Two-electron density-matrix bounds for PdCl, (9e, 9o)

The bond length is set to 2.26 Å. H is the Coulomb Hamiltonian of 9 electrons in the 9 natural orbitals of a ²A₁ CASSCF/def2-SVP (core potential on Pd) solution, with 13 inner orbitals (7 a₁, 3 b₁, 3 b₂) kept full. This finite model is defined by its integrals in double precision, and its lower bounds say nothing about the continuum.

Orbitals (C2v labels; outer means beyond the valence shells):
1 (b₁), 2 (b₂): Pd 4dπ
3 (a₁), 4 (a₂): Pd 4dδ
5 (a₁): Pd 4dσ
6 (b₁), 7 (b₂): outer Pd f
8 (a₁), 9 (a₂): outer Pd fδ

The determinant Φ with occupations |222210000⟩ and unpaired spins up lies at −586.4067 hartree. E is H's lowest doublet eigenvalue, in millihartree (mEh) from there, and −E will be called the correlation energy. How closely does each positivity condition bound E, and what does it forbid?

Energy bounds are rounded outwards (lower ones down, upper ones up). The gaps and percentages that follow come from the printed numbers, and are rounded down where marked ≥.

⟨H⟩ is linear in the one- and two-electron density matrices (the moments), so its minimum under conditions that every state obeys is a lower bound, here certified in interval arithmetic. The minimizing moments are called the optimum. With annihilators a, occupations n = a†a and their total N, ⟨B†B⟩ ≥ 0 for any linear combination B of monomials aa (D), a†a† (Q) or a†a (G). For aaa (T1) or a†aa (T2), the three-electron terms cancel in ⟨B†B + BB†⟩ ≥ 0. T2′ is ⟨B†B + CC†⟩ ≥ 0, where C is of type a†aa and B adds single annihilators to it. The moments are averaged over the doublet (Ψ's below, too), and obey the sum rules ⟨S²⟩ = 3/4 and ⟨X(N − 9)⟩ = 0 for X = 1 or a†a. So the 9 electrons form 12 singlet and 24 triplet pairs, as do the 9 holes. The 486 distinct moments fill blocks of these sizes.
operators | A₁ | A₂ | B₁ | B₂
D, Q, spin 0 | 15 | 10 | 10 | 10
D, Q, spin 1 | 6 | 10 | 10 | 10
G, spin 0 | 21 | 20 | 20 | 20
G, spin 1 | 21 | 20 | 20 | 20
T1, spin 1/2 | 60 | 60 | 60 | 60
T1, spin 3/2 | 18 | 22 | 22 | 22
T2, spin 1/2 | 183 | 182 | 182 | 182
T2, spin 3/2 | 78 | 82 | 82 | 82

H couples Φ by V = 291 mEh to a function with occupations |221111100⟩ that lies Δ = 5645 above it, so those two alone reach about Δ/2 − √(V² + Δ²/4) = −15. Full CI (2,220 ²A₁ functions) gives a state Ψ with the leading weights |222210000⟩ 0.990, |221111100⟩ 0.0021, |112210011⟩ 0.00080, |221110011⟩ 0.00058, |212111010⟩ 0.00047, |121211010⟩ 0.00047 and occupations 1.996, 1.996, 1.994, 1.994, 1.000, 0.005, 0.005, 0.005, 0.005. Ψ proves E ≤ −62.2915 and is numerically exact, so a lower bound's gap to that is its own slack. Among cheaper upper bounds, CISD (119 functions) gives −61.71, CISDT (539 functions) gives −61.71 and CISDTQ (1,299 functions) gives −62.2895, with excitations counted by orbital occupations.

In the ladder, Pauli caps each spin orbital at one electron. An eigenvalue is the least value of a condition's mean square over B with coefficients of norm 1, and the last column has those below −10⁻⁵ of the next two conditions, at each optimum.
conditions | E ≥ | gap | gap over −E | seconds | eigenvalues
D | −1530 | 1467.7085 | 2356% | 0.05 | Q −1.1, G −7.5
D+Pauli | −1516 | 1453.7085 | 2334% | 0.07 | Q −1.0, G −6.8
DQ | −491 | 428.7085 | 688% | 0.08 | G −0.43, T1 −0.073
DG | −111.5 | 49.2085 | 79% | 0.1 | Q −0.39, T1 −0.39
DQG | −73.59 | 11.2985 | 18% | 0.2 | T1 −0.0019, T2 −0.0024
DQG+T1 | −69.21 | 6.9185 | 11% | 0.5 | T2 −0.0014, T2′ −0.0017
DQG+T2 | −64.70 | 2.4085 | 3.9% | 3.0 | T1 −0.00098, T2′ −0.00044
DQG+T1+T2 | −64.47 | 2.1785 | 3.5% | 3.9 | T2′ −0.00043
DQG+T1+T2′ | −62.3785 | 0.0870 | 0.14% | 4.6 | –

D alone lets orbital 3 [Pd 4dδ] hold 2.13 electrons, and Pauli closes 1.0% of the D gap.

The D+Pauli optimum violates Q, for example on orbitals 1, 2 [Pd 4dπ]. Take B₁ = a†₁↑a†₂↓ and B₂ = a†₁↓a†₂↑.
rounded mean of | Ψ | D+Pauli
B₁†B₁ = (1−n₁↑)(1−n₂↓) = 1 − n₁↑ − n₂↓ + n₁↑n₂↓ | 0.000 | 0.859
B₂†B₂ = (1−n₁↓)(1−n₂↑) = 1 − n₁↓ − n₂↑ + n₁↓n₂↑ | 0.000 | 0.859
B₁†B₂ = a₂↓a₁↑a†₁↓a†₂↑ = a†₁↓a†₂↑a₂↓a₁↑ | 0.000 | 1.859
In the last column the cross term's size exceeds the Cauchy–Schwarz limit √(0.859×0.859) = 0.859. For B = B₁ − B₂, ⟨B†B⟩ = 0.859 + 0.859 − 2×1.859 = −2.000, against 0.000 in Ψ. In all, Q closes 71% of the D+Pauli gap. Imposing this 2×2 block alone gives E ≥ −1467, or 4.8% of the gain from Q. All of Q on these 2 orbitals gives E ≥ −1420, or 9.4% of that gain.

The DQ optimum violates G, for example on orbitals 8, 9 [outer Pd fδ]. For B = a†₈↑a₉↑, B†B = (1−n₈↑)n₉↑ = n₉↑ − n₈↑n₉↑ has the mean 0.002 in Ψ, but −0.026 in that optimum. In all, G closes 97% of the DQ gap. Imposing this inequality alone gives E ≥ −475, or 3.8% of the gain from G. All of G on these 2 orbitals gives E ≥ −450, or 9.8% of that gain.

The DG optimum violates Q, for example on orbitals 1 [Pd 4dπ] and 5 [Pd 4dσ]. Take B₁ = a†₅↑a†₅↓ and B₂ = a†₁↑a†₁↓.
rounded mean of | Ψ | DG
B₁†B₁ = (1−n₅↑)(1−n₅↓) = 1 − n₅↑ − n₅↓ + n₅↑n₅↓ | 0.000 | 0.100
B₂†B₂ = (1−n₁↑)(1−n₁↓) = 1 − n₁↑ − n₁↓ + n₁↑n₁↓ | 0.000 | 0.006
B₁†B₂ = a₅↓a₅↑a†₁↑a†₁↓ = a†₁↑a†₁↓a₅↓a₅↑ | 0.000 | −0.168
In the last column the cross term's size exceeds the Cauchy–Schwarz limit √(0.100×0.006) = 0.024. For B = B₁ + B₂, ⟨B†B⟩ = 0.100 + 0.006 − 2×0.168 = −0.230, against 0.000 in Ψ. In all, Q closes 77% of the DG gap. Imposing this 2×2 block alone gives E ≥ −108.3, or 8.4% of the gain from Q. All of Q on these 2 orbitals gives E ≥ −107.8, or 9.8% of that gain.

The DQG optimum violates T1, for example on orbitals 1, 2 [Pd 4dπ] and 8 [outer Pd fδ]. Take B₁ = a₈↑a₂↓a₂↑ and B₂ = a₈↑a₁↓a₁↑ (braces are anticommutators).
rounded mean of | Ψ | DQG
{B₁†, B₁} = n₂↑n₂↓n₈↑ + (1−n₂↑)(1−n₂↓)(1−n₈↑) = 1 − n₂↑ − n₂↓ − n₈↑ + n₂↑n₂↓ + n₂↑n₈↑ + n₂↓n₈↑ | 0.0015 | 0.0010
{B₂†, B₂} = n₁↑n₁↓n₈↑ + (1−n₁↑)(1−n₁↓)(1−n₈↑) | 0.0015 | 0.0009
{B₁†, B₂} = [n₈↑ + (1−n₈↑)]a†₂↑a†₂↓a₁↓a₁↑ = a†₂↑a†₂↓a₁↓a₁↑ | 0.0005 | 0.0020
In the last column the cross term's size exceeds the Cauchy–Schwarz limit √(0.0010×0.0009) = 0.0009. For B = B₁ − B₂, ⟨B†B + BB†⟩ = 0.0010 + 0.0009 − 2×0.0020 = −0.0021, against 0.0020 in Ψ. In all, T1 closes 39% of the DQG gap. Imposing this 2×2 block alone gives E ≥ −73.51, or 1.8% of the gain from T1. All of T1 on these 3 orbitals gives E ≥ −73.43, or 3.7% of that gain.

The DQG optimum violates T2, for example on orbitals 2 [Pd 4dπ] and 8, 9 [outer Pd fδ]. Take B₁ = a†₉↓a₈↑a₂↑ and B₂ = a†₈↓a₉↑a₂↑.
rounded mean of | Ψ | DQG
{B₁†, B₁} = n₂↑n₈↑(1−n₉↓) + (1−n₂↑)(1−n₈↑)n₉↓ = n₉↓ + n₂↑n₈↑ − n₂↑n₉↓ − n₈↑n₉↓ | 0.0013 | 0.0014
{B₂†, B₂} = n₂↑(1−n₈↓)n₉↑ + (1−n₂↑)n₈↓(1−n₉↑) | 0.0013 | 0.0014
{B₁†, B₂} = −[n₂↑ + (1−n₂↑)]a†₈↑a†₈↓a₉↓a₉↑ = −a†₈↑a†₈↓a₉↓a₉↑ | −0.0005 | −0.0019
In the last column the cross term's size exceeds the Cauchy–Schwarz limit √(0.0014×0.0014) = 0.0014. For B = B₁ + B₂, ⟨B†B + BB†⟩ = 0.0014 + 0.0014 − 2×0.0019 = −0.0010, against 0.0016 in Ψ. In all, T2 closes 79% of the DQG gap. Imposing this 2×2 block alone gives E ≥ −73.49, or 1.1% of the gain from T2. All of T2 on these 3 orbitals gives E ≥ −73.32, or 3.0% of that gain.

The DQG+T1 optimum violates T2, for example on orbitals 1, 2 [Pd 4dπ] and 8, 9 [outer Pd fδ]. Take B₁ = a†₈↓a₉↑a₂↑ and B₂ = a†₈↓a₈↑a₁↑.
rounded mean of | Ψ | DQG+T1
{B₁†, B₁} = n₂↑(1−n₈↓)n₉↑ + (1−n₂↑)n₈↓(1−n₉↑) = n₈↓ − n₂↑n₈↓ + n₂↑n₉↑ − n₈↓n₉↑ | 0.00131 | 0.00135
{B₂†, B₂} = n₁↑n₈↑(1−n₈↓) + (1−n₁↑)(1−n₈↑)n₈↓ | 0.00091 | 0.00016
{B₁†, B₂} = [(1−n₈↓) + n₈↓]a†₂↑a†₉↑a₈↑a₁↑ = a†₂↑a†₉↑a₈↑a₁↑ | −0.00071 | −0.00067
In the last column the cross term's size exceeds the Cauchy–Schwarz limit √(0.00135×0.00016) = 0.00046. For B = B₁ + 2B₂, ⟨B†B + BB†⟩ = 0.00135 + 4×0.00016 − 4×0.00067 = −0.00069, against 0.00211 in Ψ. In all, T2 closes 69% of the DQG+T1 gap. Imposing this 2×2 block alone gives E ≥ −69.19, or 0.4% of the gain from T2. All of T2 on these 4 orbitals gives E ≥ −69.10, or 2.3% of that gain.

T2′ closes 96% of the DQG+T1+T2 gap. Its eigenvalue −0.00043 at that optimum belongs to B = 0.96 a₈↑ + 0.11 a†₆↓a₉↑a₇↓ − 0.11 a†₇↓a₉↑a₆↓ + 0.10 a†₆↑a₉↑a₇↑ − 0.10 a†₇↑a₉↑a₆↑ + …

The optima's moments, here and above, are uncertified. In this selection, n with no arrow counts both spins.
rounded mean of | Ψ | DQG+T1+T2′ | DQG+T1 | DQG | DQ
n₁, n₂ | 1.996 | 1.996 | 1.989 | 1.988 | 1.955
n₃, n₄ | 1.994 | 1.993 | 1.992 | 1.988 | 1.955
n₅ | 1.000 | 1.001 | 1.016 | 1.025 | 1.013
n₆, n₇ | 0.005 | 0.005 | 0.006 | 0.006 | 0.039
n₈, n₉ | 0.005 | 0.005 | 0.005 | 0.006 | 0.045
a†₆↑a†₆↓a₃↓a₃↑ | −0.019 | −0.019 | −0.023 | −0.029 | −0.100
a†₈↑a†₈↓a₃↓a₃↑ | −0.016 | −0.016 | −0.024 | −0.025 | −0.071
a†₈↑a†₈↓a₁↓a₁↑ | −0.015 | −0.015 | −0.024 | −0.031 | −0.109

So −62.3785 ≤ E ≤ −62.2915. CISD provably holds at least 61.71/73.59 ≥ 83.8% of the correlation energy by DQG, and 61.71/62.3785 ≥ 98.9% by DQG+T1+T2′.